A rational local energy for a sextic potential on the half-line

(a) A particle on the half-line x > 0, with ψ(0) = 0, has H = −d²/dx² + V with V = 9x⁶ + x⁴/4 − x²/2 (ħ²/2m = 1). E₀ is its lowest energy. Bound E₀ by Barta's inequality, with a polynomial factor in the positive function, and by a trial state.
(b) As in (a), with V = 9x⁶ + x⁴ − x²/2.

Bounds are rounded outwards (lower ones down, upper ones up). Gaps and percentages come from the rounded numbers as printed.

(a) Writing ψ = xf(x) makes f a radial function in 3 dimensions, with ∇²f = f″ + 2f′/x and weight x².

If f > 0 and U = Hf/f, the energy of any gf is ∫f²(g′² + Ug²) with the same weight, so E₀ ≥ inf U.

Take f = φ = e^(−3x²/2). Then
  f′/φ = −3x
  ∇²f/φ = 9x² − 9
  U = 9x⁶ + x⁴/4 − 19x²/2 + 9
  U − 21/4 = 9x⁶ + x⁴/4 − 19x²/2 + 15/4 = 9x²(x² − 2/3)² + (49/4)(x² − 27/49)² + 3/98 ≥ 0
so E₀ ≥ 21/4 = 5.25.

Take f = (1 + x²)φ with φ = e^(−17x²/8). Then
  f′/φ = −17x³/4 − 9x/4
  ∇²f/φ = 289x⁴/16 − 187x²/16 − 27/4
  U = (9x⁸ + 37x⁶/4 − 293x⁴/16 + 179x²/16 + 27/4)/(1 + x²)
  (x² + 1)(U − 37/6) = 9x⁸ + 37x⁶/4 − 293x⁴/16 + 241x²/48 + 7/12 = (x² − 7/12)²(9x⁴ + 79x²/4 + 5/3) + 47x²/192 + 7/432 ≥ 0
so E₀ ≥ 37/6 > 6.16.

Take f = (1 + 9x²/5 + 23x⁴/10)φ with φ = e^(−13x²/4). Then
  f′/φ = −299x⁵/20 − 5x³/2 − 29x/10
  ∇²f/φ = 3887x⁶/40 − 442x⁴/5 + 127x²/20 − 87/10
  U = (207x¹⁰/10 + 671x⁸/40 − 711x⁶/8 + 351x⁴/4 − 137x²/20 + 87/10)/(1 + 9x²/5 + 23x⁴/10)
  (23x⁴ + 18x² + 10)(U − 139/20) = 207x¹⁰ + 671x⁸/4 − 3555x⁶/4 + 14353x⁴/20 − 968x²/5 + 35/2 = (x² − 1/5)²[(x² − 4/5)²(207x² + 2327/4) + 151x²/100 + 73/125] + 16(x² − 2/5)² + 117x²/500 + 149/6250 ≥ 0
so E₀ ≥ 139/20 = 6.95.

Upper bound. The mean energy of any trial state is at least E₀. The state f = e^(−ax²/2) has ⟨xⁿ⁺²⟩/⟨xⁿ⟩ = (n + 3)/(2a), and kinetic energy 3a/2. So ⟨H⟩ = 3a/2 + 945/(8a³) + 15/(16a²) − 3/(4a), which has a minimum near a = 3.91, and a = 4 gives E₀ ≤ 6 + 945/512 + 15/256 − 3/16 = 3951/512 < 7.72.

A more flexible state does better. Take f = (1 + 3x²)φ with φ = e^(−3x²), so that f′/φ = −18x³. Averaging over the normalized φ², ⟨xⁿ⁺²⟩/⟨xⁿ⟩ = (n + 3)/12, so ⟨x²⟩ = 1/4, ⟨x⁴⟩ = 5/48, ⟨x⁶⟩ = 35/576, ⟨x⁸⟩ = 35/768 and ⟨x¹⁰⟩ = 385/9216. Then
  norm = ⟨9x⁴ + 6x² + 1⟩ = 15/16 + 3/2 + 1 = 55/16
  kinetic = ⟨324x⁶⟩ = 315/16
  potential = ⟨81x¹⁰ + 225x⁸/4 + 6x⁶ − 11x⁴/4 − x²/2⟩ = 3465/1024 + 2625/1024 + 35/96 − 55/192 − 1/8 = 3021/512
and E₀ ≤ (315/16 + 3021/512)/(55/16) = 1191/160 < 7.45.

So 6.95 ≤ E₀ ≤ 7.45, a gap of 6.7% of the zero-point energy (7.41). Numerically (uncertified) E₀ ≈ 7.372. On the same scale the lower bounds 5.25, 6.16 and 6.95 miss it by 29%, 16% and 5.7%, and the upper bounds 7.72 and 7.45 by 4.7% and 1.1%.

(b) Take f = φ = e^(−3x²/2). Then
  f′/φ = −3x
  ∇²f/φ = 9x² − 9
  U = 9x⁶ + x⁴ − 19x²/2 + 9
  U − 11/2 = 9x⁶ + x⁴ − 19x²/2 + 7/2 = 9x²(x² − 1/2)² + 10(x² − 47/80)² + 31/640 ≥ 0
so E₀ ≥ 11/2 = 5.5.

Take f = (1 + x²)φ with φ = e^(−13x²/6). Then
  f′/φ = −13x³/3 − 7x/3
  ∇²f/φ = 169x⁴/9 − 104x²/9 − 7
  U = (9x⁸ + 10x⁶ − 329x⁴/18 + 199x²/18 + 7)/(1 + x²)
  (x² + 1)(U − 51/8) = 9x⁸ + 10x⁶ − 329x⁴/18 + 337x²/72 + 5/8 = (x² − 7/12)²(9x⁴ + 41x²/2 + 317/176) + (307/396)(x² − 1/8)² ≥ 0
so E₀ ≥ 51/8 > 6.37.

Take f = (1 + 11x²/6 + 13x⁴/6)φ with φ = e^(−13x²/4). Then
  f′/φ = −169x⁵/12 − 13x³/4 − 17x/6
  ∇²f/φ = 2197x⁶/24 − 1859x⁴/24 + 13x²/6 − 17/2
  U = (39x¹⁰/2 + 56x⁸/3 − 1963x⁶/24 + 1861x⁴/24 − 8x²/3 + 17/2)/(1 + 11x²/6 + 13x⁴/6)
  (13x⁴ + 11x² + 6)(U − 43/6) = 117x¹⁰ + 112x⁸ − 1963x⁶/4 + 4465x⁴/12 − 569x²/6 + 8 = (x² − 3/4)²[117x²(x² − 1/4)² + 346(x² − 1/5)² + 101x²/240 + 86/225] + 257x⁶/48 + 41x⁴/288 ≥ 0
so E₀ ≥ 43/6 > 7.16.

Upper bound. The state f = e^(−ax²/2) has ⟨xⁿ⁺²⟩/⟨xⁿ⟩ = (n + 3)/(2a), and kinetic energy 3a/2. So ⟨H⟩ = 3a/2 + 945/(8a³) + 15/(4a²) − 3/(4a), which has a minimum near a = 3.97, and a = 4 gives E₀ ≤ 6 + 945/512 + 15/64 − 3/16 = 4041/512 < 7.90.

A more flexible state does better. Take f = (1 + 3x²)φ with φ = e^(−3x²), so that f′/φ = −18x³. Averaging over the normalized φ², ⟨xⁿ⁺²⟩/⟨xⁿ⟩ = (n + 3)/12, so ⟨x²⟩ = 1/4, ⟨x⁴⟩ = 5/48, ⟨x⁶⟩ = 35/576, ⟨x⁸⟩ = 35/768 and ⟨x¹⁰⟩ = 385/9216. Then
  norm = ⟨9x⁴ + 6x² + 1⟩ = 15/16 + 3/2 + 1 = 55/16
  kinetic = ⟨324x⁶⟩ = 315/16
  potential = ⟨81x¹⁰ + 63x⁸ + 21x⁶/2 − 2x⁴ − x²/2⟩ = 3465/1024 + 735/256 + 245/384 − 5/24 − 1/8 = 6717/1024
and E₀ ≤ (315/16 + 6717/1024)/(55/16) = 26877/3520 < 7.64.

So 7.16 ≤ E₀ ≤ 7.64, a gap of 6.3% of the zero-point energy (7.60). Numerically (uncertified) E₀ ≈ 7.565. On the same scale the lower bounds 5.50, 6.37 and 7.16 miss it by 27%, 16% and 5.3%, and the upper bounds 7.90 and 7.64 by 4.4% and 0.99%.